Band bottom of a rectangular array of quantum dots with plane group p2mm

A particle in the infinite continuum has H = −∇²/(4π²) + V. The cell is spanned by perpendicular vectors of lengths 1 and 1.25. With centres in fractional coordinates, V = −1 in discs of radius 0.17 centred at (1/4, 0) and (3/4, 0); V = −0.6 in a disc of radius 0.12 centred at (1/2, 1/2); and V = 0 elsewhere. Bound its least energy E₀.

Bounds are rounded outwards (lower ones down, upper ones up), and each term in a sum's upper bound is rounded up. Percentage widths come from the printed numbers.

The discs fill f = 2×π×0.17²/1.25 ≈ 0.145267 and π×0.12²/1.25 ≈ 0.036191 of the cell. So ⟨V⟩ ≈ −0.166982, its variance is σ² ≈ 0.1304, and −1 ≤ E₀ ≤ −0.1669. Wave vectors are listed in the reciprocal basis, so exp(2πi G·r) is periodic for integers G = (h, j), and |G|² = h² + 0.64j². The ground state is periodic, and every wave but the constant has kinetic energy t = |G|² ≥ 0.64. Temple's bound fails, since 0.64 − 1 doesn't exceed ⟨V⟩. Capping all those t at 0.64 lowers H to 0.64 + V minus 0.64 times the projector on the constant. So E is a lower bound if 0.64 + V − E is positive, with harmonic mean at least 0.64. At E = −0.5402 that mean is 1/(0.145267/0.1802 + 0.036191/0.5802 + 0.818542/1.1802) ≈ 0.64017.

The Fourier coefficients are V(G) = Σ V f F S, where F = 2J₁(x)/x at x = 2π|G| × radius, and S is the mean of exp(−2πi G·r) over the centres. Let w sum |V(G)|² over a set of equivalent G, so that by Parseval the w total σ². Off the constant, H ≥ t − 1, so by the Schur complement any E below −0.36 with Σ w/(t − 1 − E) ≤ ⟨V⟩ − E is a lower bound. Try E = −0.457, with F and w calculated from unrounded values:

G | count | t | x | F | S | w | w/(t − 0.543) ≤
(0, 1) | 2 | 0.64 | 0.85, 0.60 | 0.911, 0.955 | 1, −1 | 0.024937 | 0.25709
(1, 0) | 2 | 1 | 1.07, 0.75 | 0.864, 0.931 | 0, −1 | 0.000817 | 0.00179
(1, 1) | 4 | 1.64 | 1.37, 0.97 | 0.784, 0.888 | 0, 1 | 0.00149 | 0.00136
(0, 2) | 2 | 2.56 | 1.71, 1.21 | 0.677, 0.829 | 1, 1 | 0.02705 | 0.01342
(1, 2) | 4 | 3.56 | 2.02, 1.42 | 0.571, 0.767 | 0, −1 | 0.00111 | 0.00037
(2, 0) | 2 | 4 | 2.14, 1.51 | 0.528, 0.741 | −1, 1 | 0.007354 | 0.00213
(2, 1) | 4 | 4.64 | 2.30, 1.62 | 0.469, 0.705 | −1, −1 | 0.027857 | 0.00680
(0, 3) | 2 | 5.76 | 2.56, 1.81 | 0.375, 0.643 | 1, −1 | 0.00328 | 0.00063

The remaining 0.0365, or 28% of σ², has t ≥ 6.56 and adds at most 0.00607. The total, 0.28966, is under ⟨V⟩ − E ≥ 0.29001, so E₀ ≥ −0.457, which beats −0.5402.

Now keep all waves below t = Λ, and write [g] for a function's matrix in them. Schur's bound subtracts ([V²] − [V]²)/(Λ − 1 − E) from [V]. Capping the kinetic energy at Λ replaces [V] by [1/(Λ + V − E)]⁻¹ − Λ + E, since a positive g is at least [1/g]⁻¹. Either way, E is a lower bound if t plus that matrix has no eigenvalue below E.

waves | Λ | Ritz (upper) | Schur | capped | width/(⟨V⟩ − E₀) | time
1 | 0.640 | −0.16 | −0.64 | −0.55 | 483% | 6 ms
9 | 2.56 | −0.211 | −0.302 | −0.287 | 94% | 7 ms
23 | 6.56 | −0.243 | −0.256 | −0.255 | 15% | 8 ms
71 | 18.6 | −0.2469 | −0.2492 | −0.2492 | 2.8% | 19 ms
199 | 51.6 | −0.24755 | −0.24804 | −0.24803 | 0.59% | 82 ms
603 | 153 | −0.247702 | −0.247788 | −0.247788 | 0.11% | 0.8 s

So −0.247788 ≤ E₀ ≤ −0.247702. From 71 waves on, the width falls about as Λ^−1.6. The Ritz state has kinetic energy 0.097, and 33% and 1.8% of its weight in the two sets of discs, which fill 15% and 3.6%.

Second-order perturbation theory has Σw/t ≈ 0.03896 + 0.00082 + 0.00091 + 0.01057 + 0.00031 + 0.00184 + 0.00600 + 0.00057, plus at most 0.00557. Its energy, in [−0.2326, −0.2269], is provably too high.

At other strengths:

V scaled by | ⟨V⟩ | capped, one wave | E₀ from 199 waves
−1 | 0.1670 | 0.0711 | [0.12061, 0.12079]
0.25 | −0.0417 | −0.0582 | [−0.04593, −0.04590]
1 | −0.1670 | −0.5402 | [−0.24803, −0.24755]
4 | −0.6679 | −3.4683 | [−2.0029, −1.9936]